Raising a lower bound with many small moment matrices: 7 electrons in 6 orbitals of HOO···H···SH with H1 1.08 Å from O2 and 1.72 Å from S

The reacting complex HOO···H···SH, with H1 1.08 Å from O2 and 1.72 Å from S, in a straight line. Bond lengths in Å: S–H6 1.33. We keep 7 electrons in 6 localized ROHF/6-31G* orbitals of the doublet, and freeze the other 28. Filled in the mean field: 1 = σ(S–H6), 2 = σ(H1–O2), 3 = p(O2). Half filled: 4 = p(S). Empty: 5 = σ*(S–H6), 6 = σ*(H1–O2).

Let a_p and b_p remove an up and a down electron from orbital p, and E_pq = a_p†a_q + b_p†b_q. Then H = Σ h_pq E_pq + ½ Σ (pq|rs) (E_pq E_rs − δ_qr E_ps) is defined by these rounded integrals, with h_pq = h_qp and (pq|rs) = (qp|rs) = (rs|pq). Any others are set to zero. That can drop small repulsion integrals. With that and the rounding, this H is only a model of the active space. Energies are in millihartree.
h11 = −2562, h22 = −3648, h33 = −3060, h44 = −2086, h55 = −1767, h66 = −2393, h12 = −1, h15 = −69, h16 = 32, h25 = 8, h26 = 306, h34 = 41
(11|11) = 636, (11|22) = 211, (11|33) = 175, (11|44) = 402, (11|55) = 549, (11|66) = 260, (22|22) = 847, (22|33) = 663, (22|44) = 223, (22|55) = 207, (22|66) = 673, (33|33) = 780, (33|44) = 184, (33|55) = 172, (33|66) = 514, (44|44) = 481, (44|55) = 385, (44|66) = 278, (55|55) = 531, (55|66) = 254, (66|66) = 653
(14|14) = 27, (15|15) = 134, (16|16) = 4, (23|23) = 63, (26|26) = 169, (34|34) = 2, (36|36) = 22, (45|45) = 21, (46|46) = 6, (56|56) = 4
(11|15) = −43, (11|16) = −14, (11|25) = 3, (11|26) = 34, (11|34) = 9, (11|56) = −8, (22|12) = −5, (22|15) = 16, (22|16) = −4, (22|25) = −6, (22|26) = −107, (22|34) = −21, (33|12) = −3, (33|15) = 9, (33|16) = −2, (33|25) = −5, (33|26) = −167, (33|34) = −30, (44|15) = 73, (44|16) = −6, (44|25) = 2, (44|26) = 37, (44|34) = 12, (44|56) = −3, (55|15) = −59, (55|16) = −9, (55|25) = 3, (55|26) = 32, (55|34) = 8, (55|56) = −3, (66|12) = −3, (66|15) = 30, (66|16) = −6, (66|25) = −3, (66|26) = 12, (66|34) = −11, (66|56) = −2
(14|45) = 20, (14|46) = −4, (15|16) = −2, (15|26) = 8, (15|34) = 2, (16|26) = −2, (16|56) = 3, (23|24) = −2, (23|36) = −30, (23|46) = 2, (24|36) = 2, (25|26) = 2, (26|34) = 11, (26|56) = −2, (45|46) = −4

E₀ is the lowest energy of this finite-basis H for 7 electrons with total spin 1/2. ⟨H⟩ is linear in the moments γ_pq = ⟨E_pq⟩ and Γ(pq|rs) = ⟨E_pq E_rs⟩ − δ_qr γ_ps, the spin-free one- and two-electron reduced density matrices (RDMs). As H is real, we can take the state to be real, with γ_pq = γ_qp and Γ(pq|rs) = Γ(rs|pq) = Γ(qp|sr). Minimizing ⟨H⟩ over all values of the moments that meet a chosen set of necessary conditions is a semidefinite program, and gives a lower bound (the variational 2-RDM method, or bootstrap).

Our operators are the excitations E_pq, the triplet excitations M_pq = √6 b_p†a_q, the singlet pairs S_pq = b_q a_p + b_p a_q, the triplet pairs T_pq = √6 a_q a_p, the hole pairs S† and T†, and c_p = √2 a_p and c†. The square roots only clear fractions. Averaging a state over all directions of its spin leaves γ and Γ unchanged, so we always do so, for trial states too. Then γ and Γ determine the averages of our operators' products, through ⟨a_p†a_q⟩ = γ_pq/2, ⟨a_p†b_r†b_s a_q⟩ = [2Γ(pq|rs) + Γ(ps|rq)]/6 and ⟨a_p†a_r†a_s a_q⟩ = [Γ(pq|rs) − Γ(ps|rq)]/6, and the same with a and b exchanged.

The N-representability conditions that we impose are:
- Sum rules, two for the number of electrons and one for the total spin: Σ γ_pp = 7, Σ_r Γ(pq|rr) = 6γ_pq and Σ Γ(pq|qp) = −12.
- The square O†O has ⟨O†O⟩ ≥ 0 for every real combination O of the operators in a chosen basis, so that their moment matrix ⟨A†B⟩ is positive semidefinite. It has a block for each type of operator, and the constant 1 counts as type E. Complete blocks give the P (S, T), Q (S†, T†) and G (E, M) conditions.

For a cubic operator O, the three-body terms cancel in the anticommutator {O†, O} = O†O + OO†, which we take as its square. So ⟨{O†, O}⟩ ≥ 0 is one more condition on the same moments (Erdahl). Cubic operators in the basis get blocks of their own, with entries ⟨{A†, B}⟩. The blocks Ec and Ma hold the products E_pq c_r (spin 1/2) and M_pq a_r (spin 3/2), and if complete they give the T2 condition. Sc and Ta hold S_pq c_r (spin 1/2) and T_pq a_r (spin 3/2), and give T1. Not all are independent, as S_pq c_r + S_qr c_p + S_rp c_q = 0.

This H is small enough to diagonalize, so we do that first. To make a trial state, we take the main kets of the exact lowest state, and optimize and round their amplitudes. This trial state, which we don't normalize, gives an upper bound. In its kets, pq creates the singlet pair a_p†b_q† + a_q†b_p†, pp creates a_p†b_p†, and a lone p creates a_p†.
ψ = 1000|11 22 33 4⟩ − 94|22 33 55 4⟩ − 81|11 33 66 4⟩ + 36|22 33 45 1⟩ + 14|15 22 33 4⟩ − 11|11 22 66 4⟩ + 9|11 26 33 4⟩ + 8|33 55 66 4⟩ + 6|11 26 44 3⟩ − 4|11 22 44 3⟩ + 3|14 22 33 6⟩ − 3|15 26 33 4⟩ − 3|33 45 66 1⟩ − 2|11 33 56 4⟩ − 2|11 44 66 3⟩ + 2|15 22 44 3⟩ − |11 23 44 6⟩ − |12 33 66 4⟩ − |26 33 55 4⟩
Its energy is U ≈ −12731.803, and its correlation energy, counted from its first ket, is 28. The orbitals hold 1.98, 1.99, 2.00, 1.00, 0.02 and 0.01 electrons. By the gap we mean U minus the lower bound, and by a gain or loss a rise or fall of the lower bound. We also use E₀ to judge our progress and decide when to stop.

We start with every linear and quadratic operator in the basis. The bound is then −12732.956.

Small matrices are cheaper than large ones, so instead of enlarging that basis we now choose small sets of operators of one type, and require each set's own moment matrix to be positive semidefinite. Sets may overlap. A step can start a new set, extend one, or merge two, and its cost is the number of new entries below the diagonal. At each step we look for moves that would rule out the current minimizer, and shortlist them by cheap estimates that use ψ. We try each candidate by solving again, and keep the one that gains most for its cost. Those that we show or work through are picked afterwards: the best of each sort of move, and a random sample of the others. Choices are made before rounding, and ties or very near ties are broken arbitrarily. Gains, losses and computed bounds follow from the rounded gaps, so a very small gain or loss shows as zero. Moments, matrix entries, weights and other diagnostics are each rounded from unrounded values, so they can disagree in the last digits, or show as zero when small. Numbers are computed in floating point unless they are called proved. Proved bounds are rounded outwards, and the windows between them come from the printed numbers, as do percentages. By the minimizer we mean the optimal moments, taken near their analytic centre if they aren't unique.

The dual solution is a certificate: it writes ⟨H⟩ as the bound plus nonnegative terms, such as weighted squares. A term's slack is its value in ψ, so the slacks add up to the gap and show where the bound, or ψ, falls short. In a tight certificate, an operator's square can therefore have a large weight only if the operator nearly annihilates ψ. A certificate's split into squares isn't unique, so squares that we quote in different places can come from different splits.

Step 1. The gap is 1.153. We try 19 candidates, and show 5.
Terms with most slack, taking at most one from each block: the square of M15 + 0.36 M55 + 0.12 M11 − 0.09 M51 + … with weight 159 has 0.29; the square of E14 + 0.4 E45 − 0.11 E35 + 0.1 E31 + … with weight 12 has 0.17.
The off-diagonal moments that lower the minimizer's energy most, relative to ψ, are Γ(15|15) = −0.191 (−0.186 in ψ; coefficient 134 in ⟨H⟩, counting every term with this moment), Γ(14|46) = 0.07 (0.01 in ψ; coefficient −8 in ⟨H⟩), Γ(14|45) = −0.064 (−0.055 in ψ; coefficient 40 in ⟨H⟩) and Γ(22|34) = 0.016 (0.008 in ψ; coefficient −42 in ⟨H⟩).
candidate | a violated O | ⟨{O†, O}⟩ | in ψ | cost | gain
start {E41c1, E45c1} | E45c1 + 0.1 E41c1 | −0.012 | 0.0041 | 1 | 0.061
start {E41c5, E46c5} | E41c5 − 0.1 E46c5 | −0.010 | 0.022 | 1 | 0.111
start {M41a2, M42a6} | M42a6 − 0.03 M41a2 | −0.0067 | 0.0025 | 1 | 0.048
start {S14c5, S46c5} | S14c5 − 0.1 S46c5 | −0.010 | 0.022 | 1 | 0.116
start {S45c1, S46c5} | S45c1 + 0.04 S46c5 | −0.011 | 0.0094 | 1 | 0.042
We start {S14c5, S46c5}.

Step 2. The gap is 1.037. We try 19 candidates, and show 4.
The minimizer has Γ(14|46) = 0.07 (0.01 in ψ; coefficient −8 in ⟨H⟩). For A = S14c5, B = S46c5 and C = S11c4,
⟨{A†, A}⟩ = 4 − 2γ11 − 2γ44 − 2γ55 + 2Γ(11|44) + Γ(11|55) + 2Γ(14|41) + Γ(44|55) = 0.0087
⟨{A†, B}⟩ = −2γ16 + 2Γ(14|46) + 2Γ(16|44) + Γ(16|55) = 0.131, ⟨{B†, B}⟩ = 4 − 2γ44 − 2γ55 − 2γ66 + Γ(44|55) + 2Γ(44|66) + 2Γ(46|64) + Γ(55|66) = 1.98
⟨{A†, C}⟩ = 2γ15 − 2Γ(11|15) + 2Γ(14|45) = −0.140, ⟨{B†, C}⟩ = −2Γ(15|16) = 0.01, ⟨{C†, C}⟩ = 8 − 8γ11 − 4γ44 + 4Γ(11|11) + 4Γ(11|44) = 4.00
So O = A − 0.07B + 0.04C has ⟨{O†, O}⟩ = −0.0048, against 0.011 in ψ.
candidate | a violated O | ⟨{O†, O}⟩ | in ψ | cost | gain
add S11c4 to {S14c5, S46c5} | S14c5 − 0.07 S46c5 + 0.04 S11c4 | −0.0048 | 0.011 | 2 | 0.061
start {E41c1, E45c1} | E45c1 + 0.1 E41c1 | −0.012 | 0.0041 | 1 | 0.065
start {M11a4, M51a4} | M11a4 − 0.03 M51a4 | −0.010 | 0.0014 | 1 | 0.071
start {S11c4, S45c1} | S45c1 − 0.04 S11c4 | −0.013 | 0.0031 | 1 | 0.073
We start {S11c4, S45c1}.

Step 3. The gap is 0.964. We try 18 candidates, and show 7.
Slack in each block or other part of the certificate, leaving out any that rounds to zero: E 0.29, M 0.36, S 0.06, S† 0.07, Sc 0.18.
candidate | a violated O | ⟨{O†, O}⟩ | in ψ | cost | gain
merge {S14c5, S46c5} and {S11c4, S45c1} | S14c5 − 0.5 S45c1 − 0.07 S46c5 + 0.06 S11c4 | −0.0080 | 0.014 | 4 | 0.168
add S15c4 to {S14c5, S46c5} | S15c4 − 0.8 S14c5 + 0.07 S46c5 | −0.0065 | 0.010 | 2 | 0.156
add S55c4 to {S14c5, S46c5} | S14c5 − 0.06 S46c5 − 0.04 S55c4 | −0.0051 | 0.0085 | 2 | 0.080
start {E42c6, E46c2} | E42c6 − 0.5 E46c2 | −0.017 | 0.0005 | 1 | 0.106
start {M11a4, M51a4, M54a5} | M11a4 − 0.9 M54a5 − 0.05 M51a4 | −0.017 | 0.0034 | 3 | 0.177
start {M14a5, M54a5} | M54a5 − 0.02 M14a5 | −0.0073 | 0.00071 | 1 | 0.130
start {M44a5, M51a5} | M51a5 − 0.05 M44a5 | −0.0071 | 0.0035 | 1 | 0.127
We start {M14a5, M54a5}.

Step 4. The gap is 0.834. We try 22 candidates, and show 8.
Terms with most slack: the square of S14c5 − 0.06 S46c5 with weight 14 has 0.16; the square of S45c1 − 0.04 S11c4 with weight 42 has 0.12.
Off the diagonal, the energy is lowered most by Γ(14|45) = −0.066 (−0.055 in ψ; coefficient 40 in ⟨H⟩), Γ(14|46) = 0.06 (0.01 in ψ; coefficient −8 in ⟨H⟩) and Γ(22|34) = 0.017 (0.008 in ψ; coefficient −42 in ⟨H⟩).
The minimizer has Γ(14|46) = 0.06 (0.01 in ψ; coefficient −8 in ⟨H⟩) and Γ(14|45) = −0.066 (−0.055 in ψ; coefficient 40 in ⟨H⟩). For A = S45c1, B = S11c4 and C = S46c5,
⟨{A†, A}⟩ = 4 − 2γ11 − 2γ44 − 2γ55 + Γ(11|44) + Γ(11|55) + 2Γ(44|55) + 2Γ(45|54) = 0.0052
⟨{A†, B}⟩ = 2γ15 − 2Γ(11|15) − 2Γ(14|45) − 2Γ(15|44) = 0.143, ⟨{B†, B}⟩ = 8 − 8γ11 − 4γ44 + 4Γ(11|11) + 4Γ(11|44) = 4.00
⟨{A†, C}⟩ = γ16 − Γ(14|46) + Γ(15|56) − Γ(16|44) = −0.061, ⟨{B†, C}⟩ = −2Γ(15|16) = 0.00, ⟨{C†, C}⟩ = 4 − 2γ44 − 2γ55 − 2γ66 + Γ(44|55) + 2Γ(44|66) + 2Γ(46|64) + Γ(55|66) = 1.99
So O = A − 0.04B + 0.03C has ⟨{O†, O}⟩ = −0.0017, against 0.0045 in ψ.
candidate | a violated O | ⟨{O†, O}⟩ | in ψ | cost | gain
merge {S14c5, S46c5} and {S11c4, S45c1} | S14c5 − 0.6 S45c1 − 0.1 S46c5 + 0.05 S11c4 | −0.0068 | 0.023 | 4 | 0.164
add M11a4 to {M14a5, M54a5} | M11a4 | −0.0060 | 0.0030 | 2 | 0.047
add S15c4 to {S14c5, S46c5} | S15c4 − 0.7 S14c5 + 0.07 S46c5 | −0.0054 | 0.010 | 2 | 0.132
add S46c5 to {S11c4, S45c1} | S45c1 − 0.04 S11c4 + 0.03 S46c5 | −0.0017 | 0.0045 | 2 | 0.062
add S55c4 to {S11c4, S45c1} | S45c1 − 0.03 S11c4 + 0.03 S55c4 | −0.0035 | 0.00017 | 2 | 0.161
start {M11a4, M14a6} | M11a4 − 0.02 M14a6 | −0.0072 | 0.0042 | 1 | 0.033
start {M11a4, M51a4} | M11a4 − 0.03 M51a4 | −0.0080 | 0.0014 | 1 | 0.044
start {T14a5, T45a6} | T14a5 + 0.02 T45a6 | −0.0048 | 0.0012 | 1 | 0.063
We add S55c4 to {S11c4, S45c1}.

Step 5. The gap is 0.673. We try 22 candidates, and show 9.
candidate | a violated O | ⟨{O†, O}⟩ | in ψ | cost | gain
merge {S14c5, S46c5} and {S11c4, S45c1, S55c4} | S14c5 − 0.6 S45c1 − 0.1 S46c5 + 0.04 S11c4 − 0.04 S55c4 | −0.011 | 0.017 | 6 | 0.199
add M51a4 to {M14a5, M54a5} | M54a5 − 0.02 M14a5 + 0.02 M51a4 | −0.00072 | 0.00055 | 2 | 0.039
add S15c4 to {S14c5, S46c5} | S15c4 − 0.7 S14c5 + 0.1 S46c5 | −0.0055 | 0.019 | 2 | 0.138
add S55c4 to {S14c5, S46c5} | S14c5 − 0.07 S46c5 − 0.03 S55c4 | −0.0037 | 0.010 | 2 | 0.055
start {M12a5, M51a2} | M12a5 + 0.1 M51a2 | −0.021 | 0.043 | 1 | 0.010
start {S12c4, S24c6} | S24c6 − 0.03 S12c4 | −0.012 | 0.0020 | 1 | 0.018
start {S24c6, S26c4} | S24c6 − 0.4 S26c4 | −0.015 | 0.0013 | 1 | 0.017
start {S44c2, S56c2} | S44c2 − 0.9 S56c2 | −0.012 | 0.0008 | 1 | 0.016
start {T14a5, T45a6} | T14a5 + 0.02 T45a6 | −0.0045 | 0.0012 | 1 | 0.050
We add S15c4 to {S14c5, S46c5}.

Step 6. The gap is 0.535. We try 21 candidates, and show 5.
Slack by part: E 0.24, M 0.07, S 0.04, S† 0.05, Ma 0.03, Sc 0.11.
Terms with most slack: the square of S15c4 − 0.14 S14c5 + 0.03 S46c5 with weight 81 has 0.11; the square of E15 − 0.76 E55 − 0.69 E11 + 3.23 + … with weight 80 has 0.08; the square of M15 − 0.09 M51 − 0.05 M66 − 0.04 M16 + … with weight 179 has 0.039.
The minimizer has Γ(24|42) = −0.998 (−0.993 in ψ; coefficient 0 in ⟨H⟩). For A = E42c6 and B = E46c2,
⟨{A†, A}⟩ = 2γ44 + Γ(22|66) + 2Γ(24|42) − Γ(44|66) = −0.010
⟨{A†, B}⟩ = −γ44 − Γ(24|42) + Γ(26|62) − Γ(46|64) = 0.005, ⟨{B†, B}⟩ = 2γ44 − Γ(22|44) + Γ(22|66) + 2Γ(46|64) = 0.00
So O = A − 0.4B has ⟨{O†, O}⟩ = −0.014, against 0.0005 in ψ.
candidate | a violated O | ⟨{O†, O}⟩ | in ψ | cost | gain
add M41a5 to {M14a5, M54a5} | M41a5 | −0.0037 | 0.00001 | 2 | 0.065
add S24c6 to {S11c4, S45c1, S55c4} | S24c6 | −0.0091 | 0.00055 | 3 | 0.010
add S46c5 to {S11c4, S45c1, S55c4} | S45c1 − 0.03 S11c4 + 0.03 S55c4 + 0.02 S46c5 | −0.00077 | 0.00072 | 3 | 0.049
start {E42c6, E46c2} | E42c6 − 0.4 E46c2 | −0.014 | 0.0005 | 1 | 0.037
start {S11c6, S55c6} | S11c6 + 0.1 S55c6 | −0.014 | 0.053 | 1 | 0.002
We start {E42c6, E46c2}.

Step 7. The gap is 0.498. We try 22 candidates, and show 5.
candidate | a violated O | ⟨{O†, O}⟩ | in ψ | cost | gain
add E41c2 to {E42c6, E46c2} | E46c2 − 0.04 E41c2 | −0.0023 | 0.0032 | 2 | 0.026
add M41a5 to {M14a5, M54a5} | M41a5 | −0.0014 | 0.00001 | 2 | 0.030
start {S14c2, S24c6, S45c2, S46c2} | S46c2 − 0.6 S45c2 − 0.5 S24c6 − 0.1 S14c2 | −0.017 | 0.018 | 6 | 0.066
start {S55c1, S56c1} | S55c1 + 0.8 S56c1 | −0.0048 | 0.0019 | 1 | 0.022
start {T14a5, T45a6} | T14a5 + 0.01 T45a6 | −0.0019 | 0.00031 | 1 | 0.042
We start {T14a5, T45a6}.

Step 8. The gap is 0.456. We try 21 candidates, and show 4.
The minimizer has Γ(14|45) = −0.066 (−0.055 in ψ; coefficient 40 in ⟨H⟩) and Γ(11|15) = 0.005 (−0.008 in ψ; coefficient −86 in ⟨H⟩). For A = S14c5, B = S11c4 and C = S55c4,
⟨{A†, A}⟩ = 4 − 2γ11 − 2γ44 − 2γ55 + 2Γ(11|44) + Γ(11|55) + 2Γ(14|41) + Γ(44|55) = 0.0048
⟨{A†, B}⟩ = 2γ15 − 2Γ(11|15) + 2Γ(14|45) = −0.133, ⟨{B†, B}⟩ = 8 − 8γ11 − 4γ44 + 4Γ(11|11) + 4Γ(11|44) = 3.99
⟨{A†, C}⟩ = 2γ15 − 2Γ(14|45) − 2Γ(15|44) − 2Γ(15|55) = 0.133, ⟨{B†, C}⟩ = 4Γ(15|15) = −0.74, ⟨{C†, C}⟩ = 8 − 4γ44 − 8γ55 + 4Γ(44|55) + 4Γ(55|55) = 3.99
So O = A + 0.03B − 0.03C has ⟨{O†, O}⟩ = −0.0026, against 0.00063 in ψ.
candidate | a violated O | ⟨{O†, O}⟩ | in ψ | cost | gain
add S14c5 to {S11c4, S45c1, S55c4} | S14c5 + 0.03 S11c4 − 0.03 S55c4 | −0.0026 | 0.00063 | 3 | 0.091
add S14c6 to {S11c4, S45c1, S55c4} | S45c1 + 0.3 S14c6 − 0.03 S11c4 + 0.02 S55c4 | −0.0025 | 0.0033 | 3 | 0.046
start {S15c6, S55c1} | S15c6 − S55c1 | −0.0050 | 0.00037 | 1 | 0.026
start {S45c2, S46c2} | S46c2 − 0.4 S45c2 | −0.0045 | 0.0070 | 1 | 0.017
We add S14c5 to {S11c4, S45c1, S55c4}.

Step 9. The gap is 0.365. We try 21 candidates, and show 7.
Terms with most slack: the square of S15c4 − 0.22 S14c5 + … with weight 79 has 0.07; the square of E46 − 0.8 E45 + 0.38 E32 − 0.23 E36 + … with weight 4.9 has 0.06.
The minimizer has Γ(55|66) = 0.022 (0.000 in ψ) and Γ(11|66) = 0.006 (0.027 in ψ). For A = E51c6 and B = E15c6,
⟨{A†, A}⟩ = 2γ55 + Γ(11|66) + 2Γ(15|51) − Γ(55|66) = 0.020
⟨{A†, B}⟩ = 2Γ(15|15) = −0.37, ⟨{B†, B}⟩ = 2γ11 − Γ(11|66) + 2Γ(15|51) + Γ(55|66) = 3.97
So O = A + 0.1B has ⟨{O†, O}⟩ = −0.014, against 0.027 in ψ.
candidate | a violated O | ⟨{O†, O}⟩ | in ψ | cost | gain
add S46c5 to {S11c4, S14c5, S45c1, S55c4} | S14c5 − 0.03 S46c5 + 0.02 S11c4 − 0.02 S55c4 | −0.0015 | 0.0013 | 4 | 0.115
start {E15c6, E51c6} | E51c6 + 0.1 E15c6 | −0.014 | 0.027 | 1 | 0.007
start {E21c1, E25c5} | E21c1 + 0.1 E25c5 | −0.0077 | 0.013 | 1 | 0.008
start {M12a5, M51a2} | M12a5 + 0.1 M51a2 | −0.020 | 0.043 | 1 | 0.006
start {S11c6, S55c6} | S11c6 + 0.1 S55c6 | −0.031 | 0.053 | 1 | 0.008
start {S15c4, S46c1} | S15c4 + 0.5 S46c1 | −0.0028 | 0.0084 | 1 | 0.022
start {S15c6, S55c1} | S55c1 − 0.7 S15c6 | −0.0024 | 0.00021 | 1 | 0.024
We add S46c5 to {S11c4, S14c5, S45c1, S55c4}.

Step 10. The gap is 0.250. We try 22 candidates, and show 5.
Terms with most slack: the square of E46 − 0.83 E45 + 0.36 E32 − 0.2 E36 + … with weight 4.7 has 0.06; the square of S14c5 − 0.95 S45c1 − 0.05 S55c4 + 0.05 S11c4 + … with weight 52 has 0.018; the square of S11† + 0.15 S33† + 0.12 S15† + 0.11 S22† + … with weight 92 has 0.018.
The minimizer has Γ(55|66) = 0.023 (0.000 in ψ), Γ(11|66) = 0.005 (0.027 in ψ), γ11 = 1.98, γ55 = 0.020, Γ(15|15) = −0.186 and Γ(15|51) = −0.002. For O = E51c6 + 0.1 E15c6,
⟨{O†, O}⟩ = [2γ55 + Γ(11|66) + 2Γ(15|51) − Γ(55|66)] + 0.01[2γ11 − Γ(11|66) + 2Γ(15|51) + Γ(55|66)] + 0.4Γ(15|15) = 0.0180 + 0.0397 − 0.0744 = −0.0167, against 0.027 in ψ.
candidate | a violated O | ⟨{O†, O}⟩ | in ψ | cost | gain
add E45c2 to {E42c6, E46c2} | E46c2 − 0.6 E45c2 | −0.010 | 0.015 | 2 | 0.038
start {E15c6, E51c6} | E51c6 + 0.1 E15c6 | −0.017 | 0.027 | 1 | 0.005
start {E45c2, E46c2} | E46c2 − 0.6 E45c2 | −0.010 | 0.015 | 1 | 0.034
start {S14c6, S15c4} | S15c4 − 0.4 S14c6 | −0.0024 | 0.0064 | 1 | 0.024
start {S25c4, S46c2} | S46c2 + 0.5 S25c4 | −0.0035 | 0.0090 | 1 | 0.011
We start {E45c2, E46c2}.

Step 11. The gap is 0.216. We try 23 candidates, and show 8.
Slack by part: E 0.078, M 0.024, S 0.023, S† 0.030, T† 0.003, Ec 0.029, Sc 0.022, Ta 0.007.
For A = S55c1,
⟨{A†, A}⟩ = 8 − 4γ11 − 8γ55 + 4Γ(11|55) + 4Γ(55|55) = −0.00057
So O = A has ⟨{O†, O}⟩ = −0.00057, against 0.000079 in ψ.
candidate | a violated O | ⟨{O†, O}⟩ | in ψ | cost | gain
merge {E42c6, E46c2} and {E45c2, E46c2} | E42c6 − 0.7 E46c2 + 0.3 E45c2 | −0.0013 | 0.0045 | 1 | 0.004
add S55c1 to {S14c5, S15c4, S46c5} | S55c1 | −0.00057 | 0.000079 | 3 | 0.019
add S46c1 to {S11c4, S14c5, S45c1, S46c5, S55c4} | S45c1 − 0.4 S46c1 − 0.03 S11c4 + 0.03 S55c4 | −0.0033 | 0.0052 | 5 | 0.021
add S55c1 to {S11c4, S14c5, S45c1, S46c5, S55c4} | S55c1 | −0.00057 | 0.000079 | 5 | 0.019
start {E15c2, E51c2} | E15c2 + 0.1 E51c2 | −0.0064 | 0.026 | 1 | 0.001
start {E26c6, E55c2, E66c2} | E66c2 − 0.4 E55c2 − 0.16 E26c6 | −0.013 | 0.013 | 3 | 0.006
start {S55c1, S56c1} | S55c1 + 0.5 S56c1 | −0.0018 | 0.00090 | 1 | 0.025
start {T23a6, T24a6} | T23a6 − 0.5 T24a6 | −0.00031 | 0.00016 | 1 | 0.011
We start {S55c1, S56c1}.

Step 12. The gap is 0.191. We try 23 candidates, and show 7.
The minimizer has Γ(45|64) = 0.0032 (−0.0002 in ψ; coefficient −8 in ⟨H⟩). For A = T14a5 and B = T14a6,
⟨{A†, A}⟩ = 6 − 3γ11 − 3γ44 − 3γ55 + Γ(11|44) + Γ(11|55) − Γ(14|41) − Γ(15|51) + Γ(44|55) − Γ(45|54) = 0.00002
⟨{A†, B}⟩ = −3γ56 + Γ(11|56) − Γ(15|61) + Γ(44|56) − Γ(45|64) = −0.00197, ⟨{B†, B}⟩ = 6 − 3γ11 − 3γ44 − 3γ66 + Γ(11|44) + Γ(11|66) − Γ(14|41) − Γ(16|61) + Γ(44|66) − Γ(46|64) = 0.026
So O = A + 0.1B has ⟨{O†, O}⟩ = −0.00011, against 0.00059 in ψ.
candidate | a violated O | ⟨{O†, O}⟩ | in ψ | cost | gain
merge {E42c6, E46c2} and {E45c2, E46c2} | E42c6 − 0.7 E46c2 + 0.3 E45c2 | −0.0014 | 0.0045 | 1 | 0.005
add E41c2 to {E45c2, E46c2} | E46c2 − 0.4 E45c2 − 0.04 E41c2 | −0.0023 | 0.0058 | 2 | 0.011
add E42c6 to {E45c2, E46c2} | E42c6 − 0.7 E46c2 + 0.3 E45c2 | −0.0014 | 0.0045 | 2 | 0.005
start {E15c5, E55c1, E66c1} | E55c1 − 0.5 E66c1 − 0.2 E15c5 | −0.010 | 0.018 | 3 | 0.002
start {S34c1, S44c1} | S44c1 − 0.01 S34c1 | −0.0015 | 0.00077 | 1 | 0.001
start {T13a6, T23a6} | T23a6 − 0.1 T13a6 | −0.00011 | 0.00034 | 1 | 0.004
start {T14a5, T14a6} | T14a5 + 0.1 T14a6 | −0.00011 | 0.00059 | 1 | 0.003
We add E41c2 to {E45c2, E46c2}.

Step 13. The gap is 0.180. We try 20 candidates, and show 9.
Terms with most slack: the square of E46c2 − 0.29 E45c2 − 0.03 E41c2 with weight 6.6 has 0.022; the square of E15 − 0.94 E22 − 0.89 E66 + 4.48 + … with weight 138 has 0.019.
candidate | a violated O | ⟨{O†, O}⟩ | in ψ | cost | gain
merge {E42c6, E46c2} and {E41c2, E45c2, E46c2} | E42c6 − 0.7 E46c2 + 0.3 E45c2 + 0.03 E41c2 | −0.0014 | 0.0036 | 2 | 0.004
add S46c1 to {S11c4, S14c5, S45c1, S46c5, S55c4} | S45c1 − 0.2 S46c1 − 0.03 S11c4 + 0.03 S55c4 | −0.00086 | 0.0014 | 5 | 0.009
start {S15c6, S44c1} | S44c1 + 0.6 S15c6 | −0.0025 | 0.0010 | 1 | 0.002
start {S34c1, S44c1} | S44c1 − 0.01 S34c1 | −0.0014 | 0.00077 | 1 | 0.001
start {S44c1, S44c6} | S44c1 + 0.5 S44c6 | −0.0023 | 0.0010 | 1 | 0.001
start {S44c1, S56c1} | S44c1 − 0.6 S56c1 | −0.0034 | 0.0016 | 1 | 0.002
start {T13a6, T23a6} | T23a6 − 0.06 T13a6 | −0.00013 | 0.00013 | 1 | 0.004
start {T13a6, T23a6, T24a5} | T23a6 − 0.1 T13a6 + 0.05 T24a5 | −0.00018 | 0.00046 | 3 | 0.006
start {T23a6, T24a6} | T23a6 − 0.5 T24a6 | −0.00018 | 0.00016 | 1 | 0.002
We start {T13a6, T23a6}.

Steps 14 to 20, showing only what we keep:
step | gap | choice | cost | gain
14 | 0.176 | start {S44c1, S56c1} | 1 | 0.003
15 | 0.173 | add S46c1 to {S11c4, S14c5, S45c1, S46c5, S55c4} | 5 | 0.013
16 | 0.160 | start {E26c6, E55c2, E66c2} | 3 | 0.006
17 | 0.154 | start {S15c2, S16c2} | 1 | 0.004
18 | 0.150 | start {T14a5, T14a6} | 1 | 0.002
19 | 0.148 | start {M22a6, M52a6} | 1 | 0.002
20 | 0.146 | start {M33a4, M43a4} | 1 | 0.003

We stop here to keep the program small. We end with 14 sets and 34 entries, for which the bound is −12731.946 and the gap is 0.143:
set | loss if removed
E42c6, E46c2 | 0.000
E41c2, E45c2, E46c2 | 0.001
E26c6, E55c2, E66c2 | 0.010
M14a5, M54a5 | 0.000
M22a6, M52a6 | 0.003
M33a4, M43a4 | 0.003
S14c5, S15c4, S46c5 | 0.000
S55c1, S56c1 | 0.010
S44c1, S56c1 | 0.009
S11c4, S14c5, S45c1, S46c1, S46c5, S55c4 | 0.706
S15c2, S16c2 | 0.004
T14a5, T45a6 | 0.001
T13a6, T23a6 | 0.008
T14a5, T14a6 | 0.003
Merging all the sets of each type would take 112 entries and leave a gap of 0.140.

Completing every cubic block would leave a gap of 0.038.

The sum-of-squares certificate for the conditions that we chose, rounded to rational numbers and verified in exact arithmetic, proves E₀ ≥ −12731.947. These are some of its main squares:
weight | operator | slack
545 | E26 − 0.29 E33 − 0.28 E22 + 1.13 + … | 0.013
402 | E15 − 0.28 E55 − 0.26 E11 + 0.96 + … | 0.010
131 | S11† + 0.09 S55† + 0.05 S44† + 0.04 S15† + … | 0.014
116 | S22† + 0.2 S33† − 0.19 S26† + 0.08 S66† + … | 0.001
51 | S14c5 − 0.97 S45c1 + 0.05 S11c4 − 0.05 S55c4 + … | 0.023
1.9 | E66c2 − 0.18 E55c2 − 0.16 E26c6 | 0.008
To see why S22† and S66† go together, note that S22†|11 33 66 4⟩ = S66†|11 22 33 4⟩. These kets have amplitudes −81 and 1000 in ψ, so they cancel in S22† + 0.081 S66†. Its square averages to 0.00006 in ψ, against 0.026 for S22† alone.
Note that S14c5|22 33 45 1⟩ = −0.5 S11c4|11 22 33 4⟩ and S14c5|15 22 33 4⟩ = −0.5 S11c4|11 22 33 4⟩. In ψ, |22 33 45 1⟩, |15 22 33 4⟩ and |11 22 33 4⟩ have amplitudes 36, 14 and 1000, so they cancel in S14c5 + 0.025 S11c4. Its square averages to 0.0022 in ψ, against 0.0051 for S14c5 alone.
Note that (E66c2)†|11 33 66 4⟩ = −2 (E26c6)†|11 22 33 4⟩. These kets have amplitudes −81 and 1000 in ψ, so they cancel in the adjoint of E66c2 − 0.16 E26c6. Its square averages to 0.0020 in ψ, against 0.054 for E66c2 alone.

With the trial state, we have proved −12731.947 ≤ E₀ ≤ −12731.803, a window of 0.144, or 0.51% of ψ's correlation energy. Our earlier diagonalization gave E₀ ≈ −12731.829, so the lower bound is off by 0.118 and the upper by 0.026.